Weighted clusters for the spin-1/2 XXZ model on a 1/12-depleted triangular lattice, J = (0.5, 1, 0.5, 0.4), Δ = 0.5

Spins 1/2 sit on an infinite triangular lattice with 1/12 of its sites removed. Its 2D cell has eleven sites (A1 to A3, B1, B2, C1 to C6), and C4(1,−1) is C4 shifted by (1,−1) cells. Each cell's 30 bonds form four symmetry classes:
class 1, J₁ = 0.5: A1–C1, A1–C2, A1–C4(1,−1), A1–C5(0,−1), A2–C2, A2–C3, A2–C4, A2–C6(−1,0), A3–C1, A3–C3, A3–C5, A3–C6 (making a connected net)
class 2, J₂ = 1: C1–C4(1,−1), C1–C6, C2–C5(0,−1), C2–C6(−1,0), C3–C4, C3–C5 (making hexagons)
class 3, J₃ = 0.5: A1–B1, A1–B2(0,−1), A2–B1, A2–B2(−1,0), A3–B1, A3–B2 (making a connected net)
class 4, J₄ = 0.4: B1–C1, B1–C2, B1–C3, B2–C4(1,0), B2–C5, B2–C6 (making three-arm stars)
H = Σ J (SˣᵢSˣⱼ + SʸᵢSʸⱼ + Δ SᶻᵢSᶻⱼ) counts each bond once, with Δ = 0.5 and ħ = 1. Bound the ground-state energy per site, e.

Bounds are rounded outwards (lower ones down, upper ones up). Unless stated otherwise, gaps and percentages come from the printed numbers.

Let t₁, t₂, t₃, t₄ be the means of ⟨SˣSˣ + SʸSʸ⟩ over each class and z₁, z₂, z₃, z₄ those of ⟨SᶻSᶻ⟩ over each class. Then e = (6/11)t₁ + (6/11)t₂ + (3/11)t₃ + (12/55)t₄ + (3/11)z₁ + (3/11)z₂ + (3/22)z₃ + (6/55)z₄. One bond splits by its total Sᶻ, with levels −0.3125, 0.1875, 0.0625 in classes 1 and 3; −0.625, 0.375, 0.125 in class 2; −0.25, 0.15, 0.05 in class 4. Term by term, e ≥ −(18/11) × 0.3125 − (6/11) × 0.625 − (6/11) × 0.25 > −0.9887.

Any state bounds e from above. These repeat a unit along the given cell vectors, perhaps with commuting or disjoint gates on top, so that interval arithmetic can evaluate them on the infinite lattice.
optimized unit | repeated by | e ≤
eleven unentangled spins | (1,0) (0,1) | −0.2314
eleven spins with 30 commuting gates exp(−iθSᶻSᶻ), one a bond, in local axes | (1,0) (0,1) | −0.2941
one 11-site cluster | (1,0) (0,1) | −0.3032
one 11-site cluster joined by two 4-site gates | (1,0) (0,1) | −0.3113

For Anderson's cluster bound, spread one cell's total couplings, 6 for t₁, 6 for t₂, 3 for t₃, 2.4 for t₄, 3 for z₁, 3 for z₂, 1.5 for z₃ and 1.2 for z₄, over the matching terms in a cluster, to make an operator W. Averaged over its symmetry copies, ⟨W⟩ = 11e in the ground state, so e ≥ λ/11 for its lowest eigenvalue λ. The weights can be tuned, and other terms added with weights that cancel over equivalent places, since neither changes that average. These are six of 50 clusters tried with tuned weights, each the best trade-off of bound and simplicity in its size range, except V, picked as a weaker contrast:
I, C1 with its five neighbours: C1, B1, A1, A3, C6, C4(1,−1)
II, C1 with its five neighbours and two further sites: C1, B1, A2, B2(−1,0), A1, A3, C6, C4(1,−1)
III, C1 with its five neighbours and four further sites: C1, B1, A1, A3, C6, C4(1,−1), B2, B2(0,−1), C2(1,0), C3(1,−1)
IV, C1 with its five neighbours and five further sites: C1, B1, A2, A1, A3, C6, C4(1,−1), B2, B2(0,−1), C2(1,0), C3(1,−1)
V, a class-2 hexagon with six of its twelve neighbours: C1, C6, C2(1,0), C5(1,−1), C3(1,−1), C4(1,−1), A2(1,0), A3(1,−1), A3, A2(1,−1), B2, B1(1,−1)
VI, C1 with its five neighbours and eight further sites: C1, B1, A1, A3, C6, C4(1,−1), C2, C3, B2, B2(0,−1), A2(1,0), A2(1,−1), C2(1,0), C3(1,−1)

The table has certified lower bounds on e, with the number of free weights in brackets. The gap is from a row's best bound to the best trial state's energy, relative to that energy's magnitude, 0.3113.
cluster | sites | bonds by class | equal weights | tuned weights | added pair terms | added four-site terms | gap | seconds
I | 6 | 4+2+2+1 | −0.4279 | −0.3600 (2) | none free | none free | 16% | 0.3
II | 8 | 4+2+4+1 | −0.4278 | −0.3496 (6) | −0.3488 (8) | −0.3486 (11) | 12% | 0.7
III | 10 | 4+4+4+3 | −0.3789 | −0.3445 (8) | −0.3432 (20) | not run | 10% | 0.9
IV | 11 | 4+4+5+3 | −0.3826 | −0.3377 (10) | −0.3362 (26) | not run | 8.0% | 2
V | 12 | 8+6+4+2 | −0.3897 | −0.3529 (4) | −0.3468 (12) | not run | 11% | 2
VI | 14 | 10+4+6+5 | −0.3907 | −0.3357 (18) | −0.3348 (44) | not run | 7.5% | 18
On VI, tuned weights close 69% of the gap from −0.3907 and added pair terms 1.1%. The 11 sites of IV beat the 12 of V by 0.0106.

Number the sites of IV from 1 to 11. Each row's terms share its weight evenly.
for | terms | equal weight | mean in a ground state of that W | tuned weight
t₁ | 1–4, 1–5 | 3 | −0.296 | 3.46
t₁ | 4–7, 5–6 | 3 | 0.019 | 2.54
t₂ | 1–6, 1–7 | 3 | −0.115 | 4.82
t₂ | 6–10, 7–11 | 3 | −0.456 | 1.18
t₃ | 2–3 | 0.6 | −0.448 | 0.43
t₃ | 2–4, 2–5 | 1.2 | −0.139 | 2.14
t₃ | 4–9, 5–8 | 1.2 | −0.299 | 0.43
t₄ | 1–2 | 0.8 | 0.062 | 1.77
t₄ | 6–8, 7–9 | 1.6 | −0.107 | 0.63
z₁ | 1–4, 1–5 | 1.5 | −0.119 | 1.72
z₁ | 4–7, 5–6 | 1.5 | −0.004 | 1.28
z₂ | 1–6, 1–7 | 1.5 | −0.037 | 2
z₂ | 6–10, 7–11 | 1.5 | −0.218 | 1
z₃ | 2–3 | 0.3 | −0.212 | 0.59
z₃ | 2–4, 2–5 | 0.6 | −0.045 | 0.58
z₃ | 4–9, 5–8 | 0.6 | −0.114 | 0.33
z₄ | 1–2 | 0.4 | 0.012 | 0.48
z₄ | 6–8, 7–9 | 0.8 | −0.031 | 0.72
Equal weights let t₂ be −0.456 on 6–10 but −0.115 on the equivalent 1–6. Tuning gives these two terms the weights 0.59 and 2.4, and both means become −0.300 in a mixture of the tuned W's lowest states. For total Sᶻ = 1/2, 3/2, 5/2, 7/2, 9/2, W's lowest levels are −3.7140, −3.7106, −3.5899, −2.7996, −1.5258, and no other sector goes below the least of them. With these rounded weights, interval Cholesky factorization proves W ≥ −3.7141, so e ≥ −0.3377.

That optimum still tells apart operators that the lattice makes equivalent. Added terms equalize the sets (a), (b) and (c) in turn, each the best of up to four tried, using five of the 16 further free weights.
set | added terms | mean just before its turn | weight
(a) | Sᶻ₁Sᶻ₈, Sᶻ₁Sᶻ₉ | 0.016 | 0.21
(a) | Sᶻ₂Sᶻ₆, Sᶻ₂Sᶻ₇ | 0.017 | 0.09
(a) | Sᶻ₈Sᶻ₁₀, Sᶻ₉Sᶻ₁₁ | −0.015 | −0.3
(b) | SˣSˣ + SʸSʸ on 1–8, 1–9 | 0.096 | 0.23
(b) | SˣSˣ + SʸSʸ on 2–6, 2–7 | 0.087 | −0.04
(b) | SˣSˣ + SʸSʸ on 8–10, 9–11 | 0.062 | −0.19
(c) | SˣSˣ + SʸSʸ on 3–8, 3–9 | −0.237 | −0.04
(c) | SˣSˣ + SʸSʸ on 4–8, 5–9 | −0.190 | 0.04
The 18 earlier weights are now 3.32, 2.68, 4.67, 1.33, 0.39, 1.92, 0.69, 1.56, 0.84, 1.72, 1.28, 2.05, 0.95, 0.55, 0.7, 0.25, 0.72, 0.48. With this rounding, W ≥ −3.7072, so e ≥ −0.3371, a gain of 0.0006. With unrounded weights, the three steps bring 37%, 45% and 18% of the gain. The table's −0.3362 comes from a separate certificate, with all 26 free weights tuned to seven decimals.

The best lower bound is the table's entry for VI with added pair terms, whose certificate isn't printed. So −0.3348 ≤ e ≤ −0.3113, which is 0.0799 to 0.1034 below the unentangled state's −0.2314. Diagonalizing 11 sites with periods (1,0) (0,1) gives an uncertified −0.3278.
uncertified mean | optimum of cluster VI | best trial state | difference × coefficient in e
t₁ | −0.0324 | −0.0101 | 0.0122
t₂ | −0.3110 | −0.3225 | −0.0063
t₃ | −0.2946 | −0.2779 | 0.0046
t₄ | −0.0501 | −0.0194 | 0.0067
z₁ | −0.0145 | −0.0056 | 0.0024
z₂ | −0.1243 | −0.1301 | −0.0016
z₃ | −0.1230 | −0.0882 | 0.0047
z₄ | −0.0131 | −0.0081 | 0.0005
The last column adds up to 0.0232, which differs from cluster VI's gap of 0.0235 owing to rounding.

Retuning cluster IV, without added terms, at other values of Δ gives these bounds, beside some of its uncertified means:
Δ | e ≥ | z₁ | z₂ | z₃ | z₄
−0.1 | −0.2783 | −0.01 | −0.10 | −0.08 | −0.02
0.1 | −0.2963 | −0.02 | −0.11 | −0.09 | −0.02
0.3 | −0.3162 | −0.02 | −0.11 | −0.09 | −0.02
0.7 | −0.3608 | −0.03 | −0.13 | −0.11 | −0.03
0.9 | −0.3858 | −0.03 | −0.14 | −0.12 | −0.03
1.3 | −0.4404 | −0.03 | −0.15 | −0.14 | −0.04
Used as a trial state at another Δ, the original ground state has energy e + ((6/11)z₁ + (6/11)z₂ + (3/11)z₃ + (12/55)z₄)(Δ − 0.5), which can't be below that row's bound. Since e ≤ −0.3113, Δ = 1.3 gives (6/11)z₁ + (6/11)z₂ + (3/11)z₃ + (12/55)z₄ ≥ (−0.4404 + 0.3113)/0.8 ≥ −0.162 and Δ = −0.1 gives (6/11)z₁ + (6/11)z₂ + (3/11)z₃ + (12/55)z₄ ≤ (−0.2783 + 0.3113)/(−0.6) ≤ −0.055.